Three strictly correlated electrons in a dot of 9 squares

In the continuous plane, the density ρ is constant on unit squares, listed with their lowest corners: A (1,0) 0.15, B (2,0) 0.5, C (3,0) 0.25, D (0,1) 0.45, E (1,1) 0.1, F (2,1) 0.45, G (0,2) 0.5, H (1,2) 0.15, J (2,2) 0.45. Pairs at distance d repel with w = 1/d. V is the least mean repulsion of any plan, a joint distribution of the 3 positions with density ρ.

Bounds on V are rounded outwards (lower ones down, upper ones up). Gaps come from the printed numbers.

With ∫rρ = (5.45, 4.7) and ∫r²ρ = 22.800, the mean d² of a pair is at most (22.800 − 51.793/3) ≈ 5.536, which would need a fixed centre of mass. As w is falling and convex in d², V ≥ 1.275.

A plan on cell centres becomes a continuous one, with the same distances, when all particles slide together across their cells. This one gives V ≤ 1.517:
probability | cells | d² | repulsion, rounded
0.1 | AFG | 2, 5, 5 | 0.707 + 0.447 + 0.447 = 1.601
0.05 | AFH | 2, 4, 2 | 0.707 + 0.500 + 0.707 = 1.914
0.35 | BDJ | 5, 4, 5 | 0.447 + 0.500 + 0.447 = 1.394
0.05 | BEG | 2, 8, 2 | 0.707 + 0.354 + 0.707 = 1.768
0.1 | BGJ | 8, 4, 4 | 0.354 + 0.500 + 0.500 = 1.354
0.05 | CEG | 5, 13, 2 | 0.447 + 0.277 + 0.707 = 1.431
0.2 | CFG | 2, 13, 5 | 0.707 + 0.277 + 0.447 = 1.431
0.1 | DFH | 4, 2, 2 | 0.500 + 0.707 + 0.707 = 1.914

For a lower bound, take any plan and round each coordinate up or down at random, independently and without bias, to a mesh of spacing h. That adds a variance of h²/6 on average, so if w″ ≤ κ the repulsion rises by at most κh²/6 for each pair and axis, or κh² in all. Lowering 1/d to (3c² − d²)/(2c³) for d < c makes κ = 2/c³. Whatever the plan, each cell's weight goes equally to its corners, giving node occupations m. So for any potential u on the nodes, the rounded plan costs at least the mesh bound, Σmu + min(repulsion − Σu), minimized over all their configurations. For h = 1 and c = 2.3, with an optimal u rounded:
y = 0, x = 1, 2, 3, 4: m = 0.0375, 0.1625, 0.1875, 0.0625; u = 0.195, 0.257, 0.169, 0
y = 1, x = 0, 1, 2, 3, 4: m = 0.1125, 0.175, 0.3, 0.3, 0.0625; u = 0.158, 0.391, 0.473, 0.356, 0.123
y = 2, x = 0, 1, 2, 3: m = 0.2375, 0.3, 0.2875, 0.225; u = 0.182, 0.406, 0.495, 0.354
y = 3, x = 0, 1, 2, 3: m = 0.125, 0.1625, 0.15, 0.1125; u = 0.072, 0.241, 0.279, 0.206
Rounded down, Σmu is 0.9235 and the minimum is 0.3405, with particles at (2, 0), (0, 2) and (3, 2).

Finer meshes, with upper bounds from sliding plans across cells of side h (the best of which stands for V in gap/V), give
h | nodes | c | mesh bound | κh², rounded up | V ≥ | V ≤ | gap/V | time
1 | 17 | 2.3 | 1.264 | 0.165 | 1.099 | 1.517 | 30% | 0.02 s
1/2 | 51 | 2 | 1.340 | 0.063 | 1.277 | 1.418 | 10% | 0.05 s
1/3 | 103 | 1.9 | 1.360 | 0.033 | 1.327 | 1.403 | 5.5% | 0.2 s
1/4 | 173 | 1.9 | 1.363 | 0.019 | 1.344 | 1.397 | 3.8% | 0.8 s
1/6 | 367 | 1.8 | 1.3759 | 0.0096 | 1.3663 | 1.3936 | 2.0% | 8 s

Averages over the finest plan (uncertified):
one electron in | the others' centre | nearest neighbour
A, around (1.5, 0.5) | (1.8, 2.1) | 1.8
B, around (2.5, 0.5) | (1.5, 2.1) | 1.9
C, around (3.5, 0.5) | (1.3, 2.0) | 1.9
D, around (0.5, 1.5) | (2.4, 1.6) | 2.0
E, around (1.5, 1.5) | (2.0, 1.8) | 1.9
F, around (2.5, 1.5) | (1.4, 1.6) | 1.8
G, around (0.5, 2.5) | (2.5, 1.1) | 2.1
H, around (1.5, 2.5) | (1.8, 1.0) | 1.9
J, around (2.5, 2.5) | (1.5, 1.2) | 1.9